Bounds on the lowest ²Σ⁺ and ⁴Σ⁺ levels of three electrons on three charges 5/4 (line with spacings R and 3R/2, R = 1.25 bohr)

Three electrons move in the continuum around fixed point charges: X(1), X(2) and X(3) lie on a line in that order, with spacings R and 3R/2, where R = 1.25. In atomic units Ĥ = h₁ + h₂ + h₃ + 1/r₁₂ + 1/r₁₃ + 1/r₂₃, with h = −∇²/2 − (5/4)/r_X(1) − (5/4)/r_X(2) − (5/4)/r_X(3). Energies omit the Coulomb energy among the centres, (25/16)/1.25 + (25/16)/1.875 + (25/16)/3.125 ≈ 2.583. The point group is C∞v, of whose rotations about the z axis only multiples of 45° are used to sort the states. In each of the sectors ²Σ⁺ (totally symmetric) and ⁴Σ⁺, the levels are E₀ ≤ E₁ ≤ …, with each multiplet counted once. Enclose E₀.

Bounds are rounded outwards (lower ones and ρ down, upper ones up). Percentage gaps come from the printed numbers.

The simplest bound unites the centres. With the hydrogen-like g_A = −∇²/2 − 3.75/r_A, h = (1/3)g_X(1) + (1/3)g_X(2) + (1/3)g_X(3), so dropping the repulsion and filling each g's shells gives at least −15.8203125 for doublets (1s² 2s) and −10.546875 for quartets (1s 2s 2p). The states of h below −0.335 are counted by the eigenvalues above 1 of its Birman–Schwinger kernel. Expanding that in 1518 Sturmians, with a bound on the rest, shows that eigenvalue number 31 is at most 0.969, so there are only 30: 10×σ + 6×π + 3×δ + φ. Gaussian orbitals |i⟩ approximate those, and 5×σ + 3×π + δ more allow for correlation. Bounds on their residuals prove h ≥ Σ eᵢ|i⟩⟨i| − 0.335(1 − P), where P projects on all 43. These are the main ones used below, with their radius about the centre of charge, their mean inverse distance from each kind of centre (which shows where they sit) and their e:

orbital | √⟨r²⟩ | ⟨1/r_X(1)⟩ | ⟨1/r_X(2)⟩ | ⟨1/r_X(3)⟩ | e
1σ | 1.26 | 1.02 | 1.32 | 0.51 | −2.4751
2σ | 1.85 | 0.68 | 0.62 | 1.09 | −1.8261
3σ | 2.16 | 0.79 | 0.84 | 0.67 | −1.2739
1π | 2.21 | 0.50 | 0.58 | 0.42 | −1.1666
4σ | 3.0 | 0.44 | 0.43 | 0.39 | −0.9083
5σ | 4.0 | 0.32 | 0.32 | 0.39 | −0.7419
1δ | 3.6 | 0.31 | 0.34 | 0.29 | −0.6607
6σ | 4.8 | 0.31 | 0.35 | 0.28 | −0.5894
1φ | 5.5 | 0.20 | 0.21 | 0.20 | −0.4092

Without repulsion a configuration has its bare energy, the sum of its e. Bazley's projection restores part of the repulsion: by Cauchy–Schwarz, 1/r₁₂ is at least the operator that is (Q r₁₂ Q)⁻¹ on a set Q of orbital pairs and 0 elsewhere. One use of it is to split Ĥ into pairs, as half the sum of hᵢ + hⱼ + 2/rᵢⱼ. Each term is then above −3.465 (³Σ⁺) as a triplet and −3.619 (¹Σ⁺) as a singlet. That gives (3/4)(−3.465 − 3.619) ≥ −5.313 for doublets, which have on average 3/2 pairs of each kind, and (3/2)(−3.465) ≥ −5.198 for quartets, whose three pairs are all triplets. With the three projected repulsions kept together, a state with an electron outside P is only known to lie above the other two electrons' bound plus that electron's −0.335. That is a ceiling on the bounds, at −4.201 − 0.335 = −4.536 for doublets and −3.864 − 0.335 = −4.199 for quartets. With all pairs in Q, the sectors with the lowest bounds are:

sector | lowest configuration | bare | configurations | E₀ ≥
²Σ⁺ | (1σ)² 2σ | −2.4751 − 2.4751 − 1.8261 = −6.7763 | 2990 | −5.086
²Π | (1σ)² 1π | −2.4751 − 2.4751 − 1.1666 = −6.1168 | 4382 | −4.549
²Δ | (1σ)² 1δ | −2.4751 − 2.4751 − 0.6607 = −5.6109 | 3284 | ceiling
²Φ | (1σ)² 1φ | −2.4751 − 2.4751 − 0.4092 = −5.3594 | 2238 | ceiling
²Σ⁻ | 1σ (1π)² | −2.4751 − 1.1666 − 1.1666 = −4.8083 | 1870 | ceiling
⁴Σ⁺ | 1σ 2σ 3σ | −2.4751 − 1.8261 − 1.2739 = −5.5751 | 1265 | −4.310
⁴Π | 1σ 2σ 1π | −2.4751 − 1.8261 − 1.1666 = −5.4678 | 2070 | −4.247
⁴Δ | 1σ 2σ 1δ | −2.4751 − 1.8261 − 0.6607 = −4.9619 | 1523 | ceiling
⁴Σ⁻ | 1σ (1π)² | −2.4751 − 1.1666 − 1.1666 = −4.8083 | 1020 | ceiling
⁴Φ | 1σ 2σ 1φ | −2.4751 − 1.8261 − 0.4092 = −4.7104 | 1030 | ceiling

The next bare energies in ²Σ⁺ are (1σ)² 3σ at −6.2241, 1σ (2σ)² at −6.1273 and (1σ)² 4σ at −5.8585. The next bare energies in ⁴Σ⁺ are 1σ 2σ 4σ at −5.2095, 1σ 2σ 5σ at −5.0431 and 1σ 2σ 6σ at −4.8906. With Q limited to pairs of the lowest orbitals (50 s in all), the ceiling and the first two levels' bounds are:

orbitals | ²Σ⁺ ceiling | E₀ ≥ | E₁ ≥ | ⁴Σ⁺ ceiling | E₀ ≥ | E₁ ≥
2 | −4.605 | −5.544 | −5.200 | −4.233 | −5.172 | −4.806
3 | −4.588 | −5.178 | −5.161 | −4.217 | −4.790 | −4.624
5 | −4.583 | −5.173 | −5.156 | −4.217 | −4.790 | −4.624
8 | −4.576 | −5.161 | −4.983 | −4.216 | −4.623 | −4.470
13 | −4.573 | −5.152 | −4.827 | −4.211 | −4.466 | −4.368
18 | −4.569 | −5.147 | −4.689 | −4.210 | −4.354 | −4.291
30 | −4.566 | −5.141 | −4.684 | −4.209 | −4.350 | ceiling
36 | −4.558 | −5.120 | −4.660 | −4.205 | −4.330 | ceiling
43 | −4.536 | −5.086 | −4.634 | −4.199 | −4.310 | ceiling

For a normalized ψ of K symmetrized correlated Gaussians, λ = ⟨Ĥ⟩ is an upper bound and r = (Ĥ − λ)ψ is the residual. If λ < ρ ≤ E₁, then (Ĥ − E₀)(Ĥ − ρ) ≥ 0, which gives Temple's E₀ ≥ λ − ‖r‖²/(ρ − λ). Even with half its kinetic energy, h is certified to stay above −3.5. So with T the electrons' kinetic energy and any s > 0, Ĥ + c ≥ (T + s)/2 for c = 10.5 + s/2. Dividing the product by Ĥ + c discounts the residual's short wavelengths, and gives the weighted bound E₀ ≥ λ − μ(ρ + c)/(ρ − λ) for a certified μ ≥ 2⟨r|(T + s)⁻¹|r⟩. Both norms are rounded up far enough to cover the rounding of λ.

²Σ⁺ has ρ = −4.634, s = 2 and c = 11.5:

K | λ | ‖r‖² | μ | Temple's bound | weighted bound | seconds
4 | −4.918 | 2.85 | 0.182 | −15.0 | −9.319 | 0.2
8 | −4.972 | 1.95 | 0.0961 | −10.75 | −6.925 | 0.5
16 | −5.010 | 1.69 | 0.0499 | −9.51 | −5.922 | 1.1
32 | −5.030 | 1.09 | 0.0212 | −7.79 | −5.398 | 2.8
64 | −5.038 | 0.665 | 0.00677 | −6.69 | −5.154 | 9.7
128 | −5.0408 | 0.388 | 0.00191 | −5.995 | −5.0731 | 38
256 | −5.04144 | 0.186 | 0.000418 | −5.498 | −5.04849 | 150

In the last row ρ − λ = 0.40744, so the weighted bound subtracts 0.000418·6.866/0.40744 ≤ 0.00705.

⁴Σ⁺ has ρ = −4.199, s = 2 and c = 11.5:

K | λ | ‖r‖² | μ | Temple's bound | weighted bound | seconds
4 | −4.101 | 2.05 | 0.133 | no bound | no bound | 0.3
8 | −4.211 | 2.24 | 0.118 | −190.9 | −76.005 | 0.7
16 | −4.258 | 1.62 | 0.0552 | −31.8 | −11.089 | 1.5
32 | −4.282 | 1.11 | 0.0240 | −17.7 | −6.394 | 4.1
64 | −4.291 | 0.728 | 0.00793 | −12.21 | −4.921 | 12
128 | −4.294 | 0.415 | 0.00213 | −8.67 | −4.458 | 36
256 | −4.2955 | 0.231 | 0.000455 | −6.69 | −4.3300 | 140

In the last row ρ − λ = 0.0965, so the weighted bound subtracts 0.000455·7.301/0.0965 ≤ 0.0345.

Here are the lower bounds together. In brackets is each one's gap to the best upper bound, relative to the ionization energy (the ion's ground energy, from a separate trial function, less this level's upper bound: −4.173 + 5.041 = 0.868 for ²Σ⁺) and the mean electron repulsion (1.148 for ⁴Σ⁺).

method | ²Σ⁺ | ⁴Σ⁺
united centres | −15.821 (1242%) | −10.547 (545%)
bare | −6.7763 (200%) | −5.5751 (111%)
pairs | −5.313 (31%) | −5.198 (79%)
Bazley, 43 orbitals | −5.086 (5.1%) | −4.310 (1.3%)
Temple | −5.498 (53%) | −6.69 (209%)
weighted | −5.04849 (0.81%) | −4.3300 (3.0%)
E₀ ∈ | [−5.04849, −5.04144] | [−4.310, −4.2955]

⁴Σ⁺ − ²Σ⁺ is in [0.73144, 0.75299], and the first row whose bound on ⁴Σ⁺ proves that order is "Bazley, 43 orbitals". Adding at most 2.584 for the centres puts ²Σ⁺ below −2.457, at least 0.113 below separated centres with one 1s electron on a charge 5/4, one 1s electron on another charge 5/4 and one 1s electron on another charge 5/4 (−25/32 − 25/32 − 25/32 = −2.34375), which is not the only way to break up. Adding at least 2.583 for the centres puts ⁴Σ⁺ above −1.727, at least 0.616 above separated centres with one 1s electron on a charge 5/4, one 1s electron on another charge 5/4 and one 1s electron on another charge 5/4. The lowest doublet is ²Σ⁺, as the same methods give ²Π ≥ −4.549 and at least −4.536 in every other sector. The lowest quartet is ⁴Σ⁺, as the same methods give ⁴Π ≥ −4.247 and at least −4.199 in every other sector. The last trial functions have these means, which are not bounds (Σ runs over the electrons or their pairs, and equivalent centres are averaged):

state | kinetic energy | r₁₂ | Σ1/rᵢⱼ | Σ1/r_X(1) | Σ1/r_X(2) | Σ1/r_X(3)
²Σ⁺ | 2.705 | 2.48 | 1.547 | 2.524 | 2.770 | 2.141
⁴Σ⁺ | 2.950 | 3.20 | 1.148 | 2.199 | 2.462 | 2.054